Consistent marginals for the spin-(½, 1) XXZ sawtooth chain

Each cell n ∈ ℤ has spins aₙ and bₙ of lengths ½ and 1 (ħ = 1), and

H = Σₙ [aˣₙbˣₙ + aʸₙbʸₙ + bˣₙaˣₙ₊₁ + bʸₙaʸₙ₊₁ + 2 (aᶻₙbᶻₙ + bᶻₙaᶻₙ₊₁ + aˣₙaˣₙ₊₁ + aʸₙaʸₙ₊₁) + 4 aᶻₙaᶻₙ₊₁].

Bound the ground-state energy per cell, e, by requiring a cluster's density matrix to look translation invariant.

Gaps and percentages come from the printed, rounded numbers, unless stated otherwise.

On the consecutive sites a₁, b₁, a₂, b₂, a₃, b₃ (written a₁…b₃), sharing each term equally among its copies gives

K = (1/3) (aˣ₁bˣ₁ + aʸ₁bʸ₁ + aˣ₂bˣ₂ + aʸ₂bʸ₂ + aˣ₃bˣ₃ + aʸ₃bʸ₃) + (1/2) (bˣ₁aˣ₂ + bʸ₁aʸ₂ + bˣ₂aˣ₃ + bʸ₂aʸ₃) + (2/3) (aᶻ₁bᶻ₁ + aᶻ₂bᶻ₂ + aᶻ₃bᶻ₃) + bᶻ₁aᶻ₂ + bᶻ₂aᶻ₃ + aˣ₁aˣ₂ + aʸ₁aʸ₂ + aˣ₂aˣ₃ + aʸ₂aʸ₃ + 2 (aᶻ₁aᶻ₂ + aᶻ₂aᶻ₃),

whose translates add up to H. The lowest sectors of K begin at −2.1221 for total Sᶻ = ±½ (48 states), −2.077 for ±3/2 (35) and −2.060 for ±5/2 (18). So e ≥ −2.123 (bounds are verified and rounded outwards). Averaged over translations, the true state has the same reduced density matrix (marginal) on a₁…b₂ and a₂…b₃, and minimizing ⟨K⟩ under that condition raises the bound to −1.744. To see what matters, each row below requires one more operator to have the same mean on all its copies in the cluster. Each was picked for its gain and simplicity, from up to 13 tried at that step. Any last rows that gained almost nothing are left out.

operator | copies' means in the previous optimal density matrix | e ≥ | part of the full gain so far | lost if only this row is dropped (from unrounded values)
aᶻₙbᶻₙ | 0.27, 0.25, −0.43 | −1.903 | 58% | 73%
aˣₙbˣₙ + aʸₙbʸₙ | −0.12, 0.12, −0.40 | −1.835 | 76% | 18%
{aₙ·bₙ, bₙ·aₙ₊₁} (anticommutator) | −0.26, 0.61 | −1.776 | 92% | under 0.1%
aˣₙbᶻₙaᶻₙ₊₁bˣₙ₊₁ + aʸₙbᶻₙaᶻₙ₊₁bʸₙ₊₁ | 0.05, −0.07 | −1.770 | 93% | 2%
aᶻₙaᶻₙ₊₁ | −0.083, −0.036 | −1.768 | 94% | 1%
bˣₙaˣₙ₊₁ + bʸₙaʸₙ₊₁ | −0.205, −0.253 | −1.764 | 95% | 1%

The multipliers of these conditions add terms that cancel between translates. Rounded, they give the certificate

K′ = 0.3 (aˣ₁bˣ₁ + aʸ₁bʸ₁) + 0.66 (aˣ₂bˣ₂ + aʸ₂bʸ₂) + 0.04 (aˣ₃bˣ₃ + aʸ₃bʸ₃) + 0.66 (bˣ₁aˣ₂ + bʸ₁aʸ₂) + 0.34 (bˣ₂aˣ₃ + bʸ₂aʸ₃) + 0.66 aᶻ₁bᶻ₁ + 1.32 aᶻ₂bᶻ₂ + 0.02 aᶻ₃bᶻ₃ + bᶻ₁aᶻ₂ + bᶻ₂aᶻ₃ + aˣ₁aˣ₂ + aʸ₁aʸ₂ + aˣ₂aˣ₃ + aʸ₂aʸ₃ + 1.74 aᶻ₁aᶻ₂ + 2.26 aᶻ₂aᶻ₃ − 0.02 {a₁·b₁, b₁·a₂} + 0.02 {a₂·b₂, b₂·a₃} + 0.1 (aˣ₁bᶻ₁aᶻ₂bˣ₂ + aʸ₁bᶻ₁aᶻ₂bʸ₂) − 0.1 (aˣ₂bᶻ₂aᶻ₃bˣ₃ + aʸ₂bᶻ₂aᶻ₃bʸ₃).

The lowest sectors of K′ begin at −1.763 for total Sᶻ = ±½, −1.7656 for ±3/2 and −1.7659 for ±5/2. So e ≥ −1.766. The last row's −1.764 uses the multipliers before rounding, and the full −1.744 uses all the conditions, in separate certificates.

Matrix-product states of bond dimension χ give e ≤ −1.603 (χ = 2), −1.675 (χ = 4), −1.690 (χ = 8) and −1.691 (χ = 16 to 32). The best product state found has −1.167, so the correlation energy is about 0.524. The table's three lower bounds impose no condition, equal means for the terms of H, and equal marginals. The gap from the third to −1.691 is given relative to the correlation energy.

best cluster tried of each length | states | no condition | terms of H | marginals | gap | time
a₁b₁a₂ | 12 | −2 | −2 | −2 | 59% | 0.3 s
a₁…b₂ | 36 | −2.506 | −2 | −2 | 59% | 0.04 s
a₁…a₃ | 72 | −1.890 | −1.773 | −1.771 | 15% | 0.07 s
a₁…b₃ | 216 | −2.123 | −1.771 | −1.744 | 10% | 0.1 s
a₁…a₄ | 432 | −1.826 | −1.723 | −1.709 | 3.4% | 0.4 s

Hence −1.709 ≤ e ≤ −1.691. The lower bound comes from the marginals on a₁…a₄, by a separate certificate that is not printed. On a₁…a₄, operators outside H close 44% of the gap left at −1.723.

uncertified mean | optimum on 6 spins | on 7 | trial state
aˣₙbˣₙ + aʸₙbʸₙ | −0.231 | −0.304 | −0.345
bˣₙaˣₙ₊₁ + bʸₙaʸₙ₊₁ | −0.229 | −0.304 | −0.345
aᶻₙbᶻₙ | −0.166 | −0.202 | −0.226
bᶻₙaᶻₙ₊₁ | −0.162 | −0.202 | −0.226
aˣₙaˣₙ₊₁ + aʸₙaʸₙ₊₁ | −0.172 | −0.085 | −0.037
aᶻₙaᶻₙ₊₁ | −0.071 | −0.031 | −0.007
{aₙ·bₙ, bₙ·aₙ₊₁} | 0.074 | 0.412 | 0.591
aˣₙbᶻₙaᶻₙ₊₁bˣₙ₊₁ + aʸₙbᶻₙaᶻₙ₊₁bʸₙ₊₁ | −0.011 | −0.025 | −0.039

The optimum has entropy 3.53 bits on a₁…b₃ but 3.62 on a₁…b₂, a drop that no translation-invariant state can have.

With coefficient g on O = aᶻₙaᶻₙ₊₁, equal marginals within a₁…a₄ and freshly optimized trial states with χ ≤ 16 give:

g | e ≥ | e ≤ | product state | gap | ⟨O⟩ at the optimum | in the trial state
1 | −2.00821 | −2.00779 | −1.75000 | 0.16% | 0.186 | 0.186
2 | −1.84120 | −1.84039 | −1.50000 | 0.24% | 0.144 | 0.145
4 | −1.709 | −1.691 | −1.167 | 3.4% | −0.031 | −0.006
6 | −1.955 | −1.876 | −1.625 | 31% | −0.174 | −0.176
8 | −2.345 | −2.278 | −2.100 | 38% | −0.209 | −0.215